Magnetization curves of an Ising model on the three-layer fcc(111) film, with J₁, J₁′, J₁″ and J₂

The infinite three-layer fcc(111) film consists of the integer points (x, y, z) with x − y ≡ z mod 3 and z = 0, 2 (type A) or 1 (type B), with metric R² = x² + xy + y² + 2z². Each site has a spin σ = ±1, and H = Σ J σᵢσⱼ, counting each pair once, with couplings labelled by symmetry class.

class | R² | example | pairs per site
1 | 3 | (0,0,0) to (1,1,0), A–A | 2
1′ | 3 | (0,0,0) to (1,0,1), A–B | 2
1″ | 3 | (1,0,1) to (0,2,1), B–B | 1
2 | 6 | (0,0,0) to (0,2,1), A–B | 2

Bound the least energy per site E₀ at each magnetization M from 0 to 1, for (J₁, J₁′, J₁″, J₂) = (8, 8, 4, 3), (4, 4, 3, 1) and (6, 4, 5, 2).

With spatial averages M = ⟨σ⟩ and C = ⟨σᵢσⱼ⟩, the energy per site is E = 2J₁C₁ + 2J₁′C₁′ + J₁″C₁″ + 2J₂C₂. An inequality that holds in every state of a small cluster can be averaged over all the cluster's symmetry images. That makes it a linear constraint on these moments in any configuration, periodic or not. Below, a, b, c, … are the values on a cluster's sites, in order, and brackets give the classes of their pairs. Coexisting domains of two structures attain the chord between their points (M, E). Kanamori's method proves a chord to be E₀ by writing E minus the chord as a sum of nonnegative terms. Overall M = (2M_A + M_B)/3.

For (8, 8, 4, 3), E = 16C₁ + 16C₁′ + 4C₁″ + 6C₂. A search of periodic cells suggests these structures, with moments (M_A, M_B, C₁, C₁′, C₁″, C₂):
I: σ = −1 only where y + 2z ≡ 0, 1 mod 4 (12-site cell); (0, 0, −1/3, −1/3, −1/3, 1/3); M = 0, E = −10
II: σ = −1 only where 3x + z ≡ 0, 1, 2, 4 mod 9 (9-site cell); (1/3, −1/3, −1/3, −1/9, −1/3, −1/9); M = 1/9, E = −82/9
III: σ = −1 only where 3x + z ≡ 0, 4, 5 mod 9 (9-site cell); (1/3, 1/3, −1/3, 1/9, −1/3, 1/9); M = 1/3, E = −38/9
IV: σ = −1 only where 4x − y ≡ 0, 5, 7, 13 mod 15 (15-site cell); (3/5, 1/5, 1/5, −1/5, −1/15, 1/3); M = 7/15, E = 26/15
V: σ = −1 only where 3x + z ≡ 0, 2 mod 9 (9-site cell); (1/3, 1, −1/3, 1/3, 1, 1/3); M = 5/9, E = 6
VI: σ = −1 only where 3x + z ≡ 1 mod 9 (9-site cell); (1, 1/3, 1, 1/3, −1/3, 1/3); M = 7/9, E = 22
VII: σ = +1 everywhere; (1, 1, 1, 1, 1, 1); M = 1, E = 42

On the equilateral triangle a (1,0,1), b (2,1,1), c (0,2,1) [types BBB; all pairs in class 1″], ⟨(a+b+c)²⟩ = 3 + 6C₁″ ≥ 1, as the sum is odd, so L₁ = 1 + 3C₁″ ≥ 0.
On the equilateral triangle a (2,−1,0), b (0,0,0), c (1,1,0) [types AAA; all pairs in class 1], (a+b+c)² ≥ 1 gives L₂ = 1 + 3C₁ ≥ 0.
On the regular tetrahedron a (2,−1,0), b (0,0,0), c (1,1,0), d (1,0,1) [types AAAB; ab, ac, bc in class 1; ad, bd, cd in 1′], ⟨(a+b+c+d−1)²⟩ = 5 − 6M_A − 2M_B + 6C₁ + 6C₁′ ≥ 1, so L₃ = 2 − 3M_A − M_B + 3C₁ + 3C₁′ ≥ 0.
On a (0,0,0), b (1,1,0), c (−1,2,0), d (1,0,1), e (0,2,1) [types AAABB; ab, ac, bc in 1; ad, bd, be, ce in 1′; de in 1″; ae, cd in 2], ⟨(a+b+c+d+e)²⟩ = 5 + 6C₁ + 8C₁′ + 2C₁″ + 4C₂ ≥ 1, so L₄ = 2 + 3C₁ + 4C₁′ + C₁″ + 2C₂ ≥ 0.
On the regular octahedron a (0,0,0), b (1,1,0), c (−1,2,0), d (1,0,1), e (−1,1,1), f (0,2,1) [types AAABBB; ab, ac, bc in 1; ad, ae, bd, bf, ce, cf in 1′; de, df, ef in 1″; af, be, cd in 2], ⟨(a+b+c+d+e+f−1)²⟩ = 7 − 6M_A − 6M_B + 6C₁ + 12C₁′ + 6C₁″ + 6C₂ ≥ 1, so L₅ = 1 − M_A − M_B + C₁ + 2C₁′ + C₁″ + C₂ ≥ 0.
Chord I–II is exact, as E − (8M − 10) = (1/9)L₁ + (11/9)L₂ + (4/3)L₃ + (7/3)L₄ + (4/3)L₅ ≥ 0.
On the tetrahedron a (0,0,0), b (1,1,0), c (−1,2,0), d (1,0,1) [types AAAB; ab, ac, bc in 1; ad, bd in 1′; cd in 2], ⟨(a+b+c+d−1)²⟩ = 5 − 6M_A − 2M_B + 6C₁ + 4C₁′ + 2C₂ ≥ 1, so L₆ = 2 − 3M_A − M_B + 3C₁ + 2C₁′ + C₂ ≥ 0.
Chord II–III is exact, as E − (22M − 104/9) = (1/9)L₁ + (4/9)L₂ + (4/3)L₃ + (11/3)L₅ + (7/3)L₆ ≥ 0.
On (0,0,0), (1,1,0) [types AA; in class 1], L₇ = ⟨(1−a)(1−b)⟩ = 1 − 2M_A + C₁ ≥ 0.
On the regular tetrahedron a (0,0,0), b (0,−1,1), c (1,0,1), d (−1,1,1) [types ABBB; ab, ac, ad in 1′; bc, bd, cd in 1″], ⟨(a+b+c+d−1)²⟩ = 5 − 2M_A − 6M_B + 6C₁′ + 6C₁″ ≥ 1, so L₈ = 2 − M_A − 3M_B + 3C₁′ + 3C₁″ ≥ 0.
On the sites of L₄, ⟨(a+b+c+d+e−2)²⟩ = 9 − 12M_A − 8M_B + 6C₁ + 8C₁′ + 2C₁″ + 4C₂ ≥ 1, so L₉ = 4 − 6M_A − 4M_B + 3C₁ + 4C₁′ + C₁″ + 2C₂ ≥ 0.
On the sites of L₅, ⟨(a+b+c+d+e+f−3)²⟩ = 15 − 18M_A − 18M_B + 6C₁ + 12C₁′ + 6C₁″ + 6C₂ ≥ 1, so L₁₀ = 7 − 9M_A − 9M_B + 3C₁ + 6C₁′ + 3C₁″ + 3C₂ ≥ 0.
Chord III–IV is exact, as E − ((134/3)M − 172/9) = (11/9)L₃ + 4L₇ + (1/9)L₈ + (7/3)L₉ + (4/9)L₁₀ ≥ 0.
On (0,0,0), (1,0,1) [types AB; in class 1′], L₁₁ = ⟨(1−a)(1−b)⟩ = 1 − M_A − M_B + C₁′ ≥ 0.
Chord IV–V is exact, as E − (48M − 62/3) = L₃ + 5L₇ + 2L₉ + (2/3)L₁₀ + L₁₁ ≥ 0.
On (0,0,0), (0,2,1) [types AB; in class 2], L₁₂ = ⟨(1−a)(1−b)⟩ = 1 − M_A − M_B + C₂ ≥ 0.
On (1,0,1), (0,2,1) [types BB; in class 1″], L₁₃ = ⟨(1−a)(1−b)⟩ = 1 − 2M_B + C₁″ ≥ 0.
Chord V–VI is exact, as E − (72M − 34) = 13L₇ + L₁₀ + 10L₁₁ + 3L₁₂ + L₁₃ ≥ 0.
Chord VI–VII is exact, as E − (90M − 48) = 16L₇ + 16L₁₁ + 6L₁₂ + 4L₁₃ + 6(1 − M_A) ≥ 0.

So in a field, with energy E − hM, M = 0 for 0 < h < 8, M = 1/9 for 8 < h < 22, M = 1/3 for 22 < h < 134/3, M = 7/15 for 134/3 < h < 48, M = 5/9 for 48 < h < 72, M = 7/9 for 72 < h < 90 and M = 1 for h > 90. A linear program at fixed M also bounds E₀, starting from the range that the one-site moments leave each term alone (Fréchet's inequalities). The table gives its bound at the M of I, II, III, IV, V and VI as larger clusters are admitted, and the worst gap there, relative to the 10 by which I beats a random arrangement with the same M, which has E = 0.

M | 0 | 1/9 | 1/3 | 7/15 | 5/9 | 7/9 | gap
each term alone (Fréchet) | −42 | −33 | −15 | −21/5 | 3 | 22 | 320%
plus L on ≤ 3 sites | −86/3 | −86/3 | −14 | −16/5 | 4 | 22 | 196%
plus L on ≤ 4 sites | −46/3 | −38/3 | −134/21 | −22/15 | 22/5 | 22 | 53%
plus L on ≤ 5 sites | −10 | −254/27 | −38/9 | 14/9 | 6 | 22 | 3.0%
plus L on ≤ 6 sites | −10 | −82/9 | −38/9 | 26/15 | 6 | 22 | 0

For (4, 4, 3, 1), E = 8C₁ + 8C₁′ + 3C₁″ + 2C₂. The candidates are:
I: M = 0, E = −17/3
II: M = 1/9, E = −43/9
III: M = 1/3, E = −23/9
IV: M = 7/15, E = 7/15
VIII: σ = −1 only where y + 2z ≡ 0 mod 4 (12-site cell); (1/2, 1/2, 0, 0, 0, 2/3); M = 1/2, E = 4/3
VI: M = 7/9, E = 31/3
VII: M = 1, E = 21

Chord I–II is exact, as E − (8M − 17/3) = (4/9)L₁ + (5/9)L₂ + (4/3)L₃ + (1/3)L₄ + (4/3)L₅ ≥ 0.
Chord II–III is exact, as E − (10M − 53/9) = (1/3)L₁ + (5/9)L₂ + (4/3)L₃ + 2L₅ + (1/3)L₇ ≥ 0.
Chord III–IV is exact, as E − ((68/3)M − 91/9) = (8/9)L₃ + 3L₇ + (4/9)L₈ + (1/3)L₉ + (4/9)L₁₀ ≥ 0.
Chord IV–VIII is exact, as E − (26M − 35/3) = (2/3)L₃ + 4L₇ + (1/3)L₈ + (2/3)L₁₀ + L₁₁ ≥ 0.
Chord VIII–VI is exact, as E − ((162/5)M − 223/15) = 6L₇ + (1/5)L₈ + (2/3)L₁₀ + (17/5)L₁₁ + (2/5)L₁₃ ≥ 0.
Chord VI–VII is exact, as E − (48M − 27) = 8L₇ + 8L₁₁ + 2L₁₂ + 3L₁₃ + 6(1 − M_A) ≥ 0.
So M = 0 for 0 < h < 8, M = 1/9 for 8 < h < 10, M = 1/3 for 10 < h < 68/3, M = 7/15 for 68/3 < h < 26, M = 1/2 for 26 < h < 162/5, M = 7/9 for 162/5 < h < 48 and M = 1 for h > 48. At M = 0 the linear program's bound, with Fréchet's inequalities always kept, drops from −17/3 to −161/27 without L₁, −113/18 without L₂, −59/9 without L₃ and −52/9 without L₄. No other single L matters there.

For (6, 4, 5, 2), E = 12C₁ + 8C₁′ + 5C₁″ + 4C₂. The candidates are:
IX: σ = −1 only where x + y + z ≡ 0 mod 2 (6-site cell); (0, 0, −1/3, 1/3, −1/3, −1); M = 0, E = −7
II: M = 1/9, E = −7
III: M = 1/3, E = −13/3
VI: M = 7/9, E = 43/3
VII: M = 1, E = 29

Chord IX–II is exact, as E + 7 = L₁ + 2L₂ + 2L₄ ≥ 0.
Chord II–III is exact, as E − (12M − 25/3) = (1/3)L₁ + 2L₂ + 4L₅ + 2L₇ ≥ 0.
Chord III–VI is exact, as E − (42M − 55/3) = 8L₇ + (4/3)L₁₀ + L₁₃ ≥ 0.
Chord VI–VII is exact, as E − (66M − 37) = 12L₇ + 8L₁₁ + 4L₁₂ + 5L₁₃ + 8(1 − M_A) ≥ 0.
So M = 1/9 for 0 < h < 12, M = 1/3 for 12 < h < 42, M = 7/9 for 42 < h < 66 and M = 1 for h > 66.

The searches whose results were kept took 0.04 s, with candidate clusters and inequalities already listed.